Energy bounds for the spin-½ Ising–Heisenberg chain with bonds from the substitution A → AAB, B → BAA

An infinite chain has spins Sₙ of length ½ (ħ = 1). A bond of type A adds SᶻₙSᶻₙ₊₁ to H, and one of type B adds 0.5 Sₙ·Sₙ₊₁. The letters are those of the infinite word that A → AAB, B → BAA generates. Bound the ground-state energy per site, e.

Bounds are rounded outwards (lower ones down, upper ones up). Gaps come from the printed bounds.

The word begins AABAABBAAAABAABBAABAAAAB. The letter counts transform by [[2, 2], [1, 1]], with leading eigenvalue 3, so A and B have frequencies 2/3 and 1/3. Counting longer words in the substituted ones gives theirs likewise. Share each term equally among the windows of three spins that hold it. H is the sum of the windows' operators, so e is at least the mean of their lowest levels.

bonds | frequency | operator | lowest level
AA | 5/12 | 0.5 Sᶻ₁Sᶻ₂ + 0.5 Sᶻ₂Sᶻ₃ | −0.25
AB | 1/4 | 0.5 Sᶻ₁Sᶻ₂ + 0.25 S₂·S₃ | −(1 + 2√2)/16 ≈ −0.2393
BA | 1/4 | 0.25 S₁·S₂ + 0.5 Sᶻ₂Sᶻ₃ | −(1 + 2√2)/16 ≈ −0.2393
BB | 1/12 | 0.25 S₁·S₂ + 0.25 S₂·S₃ | −0.25

So e ≥ −0.2447.

On four spins equal shares give −0.2402. Shares may depend on the word, if they still add up along the chain. These optimized and rounded ones do better:

bonds | frequency | operator | lowest level
AAA | 1/6 | Sᶻ₂Sᶻ₃ | −0.25
AAB | 1/4 | 0 | 0
ABA | 1/6 | Sᶻ₁Sᶻ₂ + 0.5 S₂·S₃ + Sᶻ₃Sᶻ₄ | −(1 + 2√5)/8 ≈ −0.6840
ABB | 1/12 | Sᶻ₁Sᶻ₂ + 0.4 S₂·S₃ + 0.1 S₃·S₄ | −0.4483
BAA | 1/4 | 0 | 0
BBA | 1/12 | 0.1 S₁·S₂ + 0.4 S₂·S₃ + Sᶻ₃Sᶻ₄ | −0.4483

So e ≥ −0.2304.

From above, cut the chain into blocks in symmetrized ground states, so that cut bonds average to zero. For example, open blocks have ground energies −0.250 for A, −0.375 for B, −0.750 for AAA, −0.729 for AAB, −0.684 for ABA and −0.703 for ABB. Optimized cuts give e ≤ −0.145 for blocks of up to 2 spins, −0.183 for 4, −0.197 for 6, −0.206 for 8, −0.211 for 10, −0.214 for 12 and −0.217 for 14. With up to six, the main blocks are AAABA (25% of the spins), BAABB (25%) and BBAAA (16%). After 6 substitutions A and B become blocks of 729 and 729 spins that tile the chain with the frequencies of A and B. On them, matrix-product states of bond dimension 16 have energies of at most −167.329 and −167.417, so the mean energy over the mean length gives e ≤ −0.22957.

In the optimized lower bounds below, each window may pass to the next any operator on their common spins, which can beat the shares printed above. A gap is the distance to −0.22957, as a fraction of |e| ≈ 0.22957.

spins | words | equal shares | gap | optimized | gap | time
3 | 4 | −0.2447 | 6.6% | −0.2447 | 6.6% | 0.1 s
4 | 6 | −0.2402 | 4.6% | −0.22987 | 0.13% | 0.4 s
5 | 9 | −0.2376 | 3.5% | −0.22987 | 0.13% | 0.8 s
6 | 12 | −0.2361 | 2.8% | −0.22987 | 0.13% | 2 s

Hence −0.22987 ≤ e ≤ −0.22957. The lower bound comes from the optimized windows of four spins in this table, by a separate certificate that is not printed.